A characteristic polynomial for hard-core bosons on a graph of five sites and seven bonds

The bonds ⟨ij⟩ are 1–2, 1–3, 1–4, 2–3, 2–4, 3–4, 4–5. N bosons, at most one to a site, have H = Σ [V nᵢnⱼ − t(bᵢ†bⱼ + bⱼ†bᵢ)]. Enclose the lowest eigenvalue E₀ for
  (a) N = 3; t = 1; V = 4
  (b) N = 3; t = 3; V = 2
  (c) N = 3; t = 3; V = 1
  (d) N = 3; t = 1 on 1–4, 2–4, 3–4 and 2 elsewhere; V = −1 on 4–5, 2 on 1–2, 1–3, 2–3 and 1 elsewhere

Bounds are rounded outwards (lower ones down, upper ones up). Percentages come from the rounded numbers as printed.

(a) No off-diagonal element is positive, so by Perron–Frobenius some ground state is nonnegative and has every symmetry. Up to the site permutations (1 2 3) and (1 2), the amplitudes (with their weights) are ψ₁ on 11100 (1), ψ₂ on 11010 (3), ψ₃ on 11001 (3), ψ₄ on 10011 (3). The weight w counts the configurations that share an amplitude. H is symmetric for the squared norm Σ wψ², and ⟨H⟩ = Σ wψ(Hψ)/Σ wψ². On the amplitudes, H acts as
  (Hψ)₁ = 12ψ₁ − 3ψ₂
  (Hψ)₂ = −ψ₁ + 10ψ₂ − ψ₃
  (Hψ)₃ = −ψ₂ + 2ψ₃ − 2ψ₄
  (Hψ)₄ = −2ψ₃ + 6ψ₄
The sums of the principal minors, size by size, are 12 + 10 + 2 + 6 = 30; 117 + 24 + 72 + 19 + 60 + 8 = 300; 222 + 702 + 96 + 74 = 1094; 864. So q(x) = det(x − H) = x⁴ − 30x³ + 300x² − 1094x + 864.

Expand about a whole number just below the spectrum: q(1 + u) = u⁴ − 26u³ + 216u² − 580u + 41. The roots u are real because H is Hermitian, and positive because the signs alternate. With cₖ the coefficient of uᵏ, Σ 1/u = −c₁/c₀ and Σ 1/u² = (c₁² − 2c₀c₂)/c₀², and each sum exceeds the term of the lowest root. Σ 1/u = 580/41 gives E₀ ≥ 1.0706 (Newton's step), and Σ 1/u² = (580² − 2·41·216)/41² gives E₀ ≥ 1 + 41/√318688 ≥ 1.0726. The quotient of the sums is a weighted mean of the roots, so E₀ ≤ 1 + 580·41/318688 ≤ 1.0747. The trial state ψ = (0, 1, 10, 4) has Hψ = (−3, 0, 11, 4) and ⟨H⟩ = (330 + 48)/(3 + 300 + 48) = 14/13 ≤ 1.0770.

Hence 1.0726 ≤ E₀ ≤ 1.0747, a gap of 0.072% of the upper bound's depth below the best unsymmetrized configuration (at 4). Numerically (uncertified) E₀ ≈ 1.07264, so the upper bound has 98% of the slack.

(b) Now
  (Hψ)₁ = 6ψ₁ − 9ψ₂
  (Hψ)₂ = −3ψ₁ − 3ψ₃
  (Hψ)₃ = −3ψ₂ − 4ψ₃ − 6ψ₄
  (Hψ)₄ = −6ψ₃ − 2ψ₄
The minors add to 6 − 4 − 2 = 0; −27 − 24 − 12 − 9 − 28 = −100; 54 + 54 − 168 + 18 = −42; 864. So q(x) = x⁴ − 100x² + 42x + 864.

Now q(−10 + u) = u⁴ − 40u³ + 500u² − 1958u + 444. Σ 1/u = 979/222 gives E₀ ≥ −9.7733, and Σ 1/u² = (1958² − 2·444·500)/444² gives E₀ ≥ −10 + 444/√3389764 ≥ −9.7589. Their quotient gives E₀ ≤ −10 + 1958·444/3389764 ≤ −9.7435. The trial state ψ = (1, 2, 5, 4) has Hψ = (−12, −18, −50, −38) and ⟨H⟩ = (−12 − 108 − 750 − 456)/(1 + 12 + 75 + 48) = −39/4 = −9.75.

Hence −9.7589 ≤ E₀ ≤ −9.75, a gap of 0.076% of the trial energy's depth below the best unsymmetrized configuration (at 2). Numerically E₀ ≈ −9.75865, so the upper bound has 97% of the slack.

(c) Now
  (Hψ)₁ = 3ψ₁ − 9ψ₂
  (Hψ)₂ = −3ψ₁ − 3ψ₂ − 3ψ₃
  (Hψ)₃ = −3ψ₂ − 5ψ₃ − 6ψ₄
  (Hψ)₄ = −6ψ₃ − 4ψ₄
The minors add to 3 − 3 − 5 − 4 = −9; −36 − 15 − 12 + 6 + 12 − 16 = −61; 153 + 144 − 48 + 84 = 333; 684. So q(x) = x⁴ + 9x³ − 61x² − 333x + 684.

Now q(−12 + u) = u⁴ − 39u³ + 479u² − 1893u + 1080. Σ 1/u = 631/360 gives E₀ ≥ −11.4295, and Σ 1/u² = (1893² − 2·1080·479)/1080² gives E₀ ≥ −12 + 1080/√2548809 ≥ −11.3236. Their quotient gives E₀ ≤ −12 + 1893·1080/2548809 ≤ −11.1978. The trial state ψ = (2, 3, 6, 5) has Hψ = (−21, −33, −69, −56) and ⟨H⟩ = (−42 − 297 − 1242 − 840)/(4 + 27 + 108 + 75) = −2421/214 ≤ −11.3130.

Hence −11.3236 ≤ E₀ ≤ −11.3130, a gap of 0.086% of the trial energy's depth below the best unsymmetrized configuration (at 1). Numerically E₀ ≈ −11.3183, so the lower bound has 50% of the slack.

(d) Now
  (Hψ)₁ = 6ψ₁ − 3ψ₂
  (Hψ)₂ = −ψ₁ − 2ψ₃
  (Hψ)₃ = −2ψ₂ − 2ψ₃ − 2ψ₄
  (Hψ)₄ = −2ψ₃ − 4ψ₄
The minors add to 6 − 2 − 4 = 0; −3 − 12 − 24 − 4 + 4 = −39; −18 + 12 + 24 + 16 = 34; 84. So q(x) = x⁴ − 39x² − 34x + 84.

Now q(−6 + u) = u⁴ − 24u³ + 177u² − 430u + 180. Σ 1/u = 43/18 gives E₀ ≥ −5.5814, and Σ 1/u² = (430² − 2·180·177)/180² gives E₀ ≥ −6 + 180/√121180 ≥ −5.4830. Their quotient gives E₀ ≤ −6 + 430·180/121180 ≤ −5.3612. The trial state ψ = (1, 3, 8, 11) has Hψ = (−3, −17, −44, −60) and ⟨H⟩ = (−3 − 153 − 1056 − 1980)/(1 + 27 + 192 + 363) = −3192/583 ≤ −5.4751.

Hence −5.4830 ≤ E₀ ≤ −5.4751, a gap of 0.14% of the trial energy's depth below the best unsymmetrized configuration (at 0). Numerically E₀ ≈ −5.47637, so the lower bound has 84% of the slack.